A donor in a parabolic dot and a tilted magnetic field

The dot has frequency 1 along an axis at sin²θ = 0.64 to z, and 4 across it, and B = 2 lies along z. In effective atomic units and without spin, H = ½(p + A)² + 3.2x² + 8y² + 5.3z² − 7.2xz − 1/r, with A = (−y, x, 0). Enclose E, the lowest level with even parity under inversion, in the 3D continuum.

Bounds, including intermediate ones, are rounded outwards (lower ones down, upper ones up). Gaps and percentages come from the printed numbers.

Expanded, H = H₀ − 1/r with H₀ = ½p² + 3.7x² + 8.5y² + 5.3z² − 7.2xz + L_z. Its normal modes have Ω⁶ − 37Ω⁴ + 330.4Ω² − 256 = 0, or Ω = 0.9245, 3.587 and 4.825. So its spectrum in the sector starts at E₀ ≈ 4.668.

By the diamagnetic inequality, 0.2(p + A)² − 1/r ≥ −0.5/0.4. The rest of H is at least 3.564, so E ≥ 2.314. Giving 0.195p² to the attraction puts its level n = 1 at −0.5/0.39. Then H₀ − 0.195p² has Ω⁶ − 23.35Ω⁴ + 122.81Ω² − 32.157 = 0, or Ω = 0.5255, 2.730 and 3.952, so it's at least 3.603. Together, E ≥ 2.320. From above, the trial function e^(−λr) with nℓ, m = 1s, 0 has ⟨H⟩ = 0.5λ² − λ + 17.5/λ², and λ = 2.7 gives E ≤ 3.346.

To prove E ≥ ε, show that H − ε has no negative eigenvalue. For a share t of the kinetic energy, write H − ε = [t(p² + λ²)/2 − 1/r] + W. The bracket is diagonal in the Sturmians, which are Coulomb functions with the common exponent λ and ⟨1/r⟩ = 1. Its entries are tλn − 1, with n = radial nodes + ℓ + 1, so only the first few are negative. If W ≥ 0, then W ≥ WP(PWP)⁻¹PW for any projector P (Aronszajn), and with P on a few Sturmians that leaves a finite matrix. For one function φ, with w = ⟨s, Wφ⟩ on each Sturmian s, the determinant changes sign, so that one negative eigenvalue is lifted, if ⟨φ, Wφ⟩ + Σw²/(tλn − 1) < 0. Sturmians left out of a table have w = 0.

Take t = 0.242, λ = 3.5 and ε = 2.56. Then H₀ − 0.121p² has Ω⁶ − 28.53Ω⁴ + 189.67Ω² − 86.157 = 0, or Ω = 0.6998, 3.079 and 4.308, so it's at least 4.0434. That is at least ε + tλ²/2 = 4.04225, so W ≥ 0. For the single Sturmian φ with nℓ, m = 1s, 0, which L_z annihilates,
  Wφ = [2.653/r − 8.685 + 3.7x² + 8.5y² + 5.3z² − 7.2xz]φ.
The table has each operator's element between s and φ at λ = 1. By scaling, w is their sum with the weights −8.685/3.5 ≈ −2.481429, 3.7/3.5³ ≈ 0.08629738, 8.5/3.5³ ≈ 0.1982507, 5.3/3.5³ ≈ 0.1236152 and −7.2/3.5³ ≈ −0.1679300, plus 2.653 for s = φ.
s (nℓ, m) | overlap | x² | y² | z² | xz | w | tλn − 1 | w²/(tλn − 1)
1s, 0 | 1 | 1 | 1 | 1 | 0 | 0.57973 | −0.153 | −2.1966
2s, 0 | −√2/2 | −3√2/2 | −3√2/2 | −3√2/2 | 0 | 0.88879 | 0.694 | 1.1383
3s, 0 | 0 | √3 | √3 | √3 | 0 | 0.70696 | 1.541 | 0.32433
3d, 2 | 0 | 3/2 | −3/2 | 0 | 0 | −0.16793 | 1.541 | 0.018300
3d, 1 | 0 | 0 | 0 | 0 | −3/2 | 0.25190 | 1.541 | 0.041177
3d, 0 | 0 | −√6/2 | −√6/2 | √6 | 0 | −0.045705 | 1.541 | 0.00136
3d, −1 | 0 | 0 | 0 | 0 | 3/2 | −0.25190 | 1.541 | 0.041177
3d, −2 | 0 | 3/2 | −3/2 | 0 | 0 | −0.16793 | 1.541 | 0.018300
4s, 0 | 0 | −1/2 | −1/2 | −1/2 | 0 | −0.20408 | 2.388 | 0.017441
4d, 2 | 0 | −√6/4 | √6/4 | 0 | 0 | 0.068557 | 2.388 | 0.00197
4d, 1 | 0 | 0 | 0 | 0 | √6/4 | −0.10284 | 2.388 | 0.00443
4d, 0 | 0 | 1/2 | 1/2 | −1 | 0 | 0.018659 | 2.388 | 1.46e-4
4d, −1 | 0 | 0 | 0 | 0 | −√6/4 | 0.10284 | 2.388 | 0.00443
4d, −2 | 0 | −√6/4 | √6/4 | 0 | 0 | 0.068557 | 2.388 | 0.00197
The last column and ⟨φ, Wφ⟩ = 0.57973 add up to −0.0035 < 0. That lifts the bracket's only negative entry, so E ≥ 2.56.

Now P takes all Sturmians with n ≤ N. The upper bound is Rayleigh–Ritz's in the same shells, with its own λ, and both are checked in interval arithmetic.
N | functions | λ | t | lower | upper | gap/binding | seconds, given λ
1 | 1 | 3.5 | 0.242 | 2.561 | 3.35 | 0.39 | 0.06
2 | 2 | 4.5 | 0.164 | 2.594 | 2.96 | 0.18 | 0.07
3 | 8 | 4 | 0.194 | 2.616 | 2.748 | 0.065 | 0.05
5 | 29 | 4 | 0.1919 | 2.6451 | 2.6583 | 0.0065 | 0.1
7 | 72 | 6 | 0.0986 | 2.64934 | 2.6514 | 0.0010 | 0.2
10 | 190 | 6 | 0.09859 | 2.650031 | 2.650134 | 5.1e-5 | 1
14 | 504 | 8 | 0.05859 | 2.6500606 | 2.6500669 | 3.1e-6 | 10
With E₀ ≈ 4.66814109, the binding energy obeys 2.0180741 ≤ E₀ − E ≤ 2.0180805, and relative gaps use its lower end. The earlier lower bounds fall short of the best upper one by 17% (diamagnetic inequality), 16% (shared kinetic energy) and 4.5% (one-function projection). For a host like GaN (mass 0.22, permittivity 9.5) the energy unit is 66.3 meV, so this level lies about 134 meV below E₀ at 252 T.

Keeping only the lowest angular momenta, at N = 10 and the same λ, with t searched afresh:
max ℓ | its weight in ψ at N = 14 (uncertified) | lower | upper
0 | 0.9531 | 2.619 | 2.87
2 | 0.0437 | 2.6472 | 2.674
4 | 0.0029 | 2.64972 | 2.6530
6 | 2.5e-4 | 2.650004 | 2.65047

The best Ritz function's moments (uncertified), with the first trial's in brackets, are ⟨1/r⟩ ≈ 2.29 (2.70), ⟨x²⟩ ≈ 0.183 (0.137), ⟨y²⟩ ≈ 0.102 (0.137), ⟨z²⟩ ≈ 0.152 (0.137), ⟨xz⟩ ≈ 0.0606 (0) and ⟨L_z⟩ ≈ −0.0311 (0).

Other levels, bounded the same way:
sector | level | lower | upper | level − E ≥ | ≤
odd ℓ | 1 | 4.5600 | 4.5631 | 1.9099 | 1.9131

Varying B:
B | E₀ | binding at least | at most
0.7 | 4.521 | 1.9844 | 1.9845
1.4 | 4.584 | 1.9988 | 1.9989
2 | 4.668 | 2.0180 | 2.0181
2.8 | 4.821 | 2.0520 | 2.0521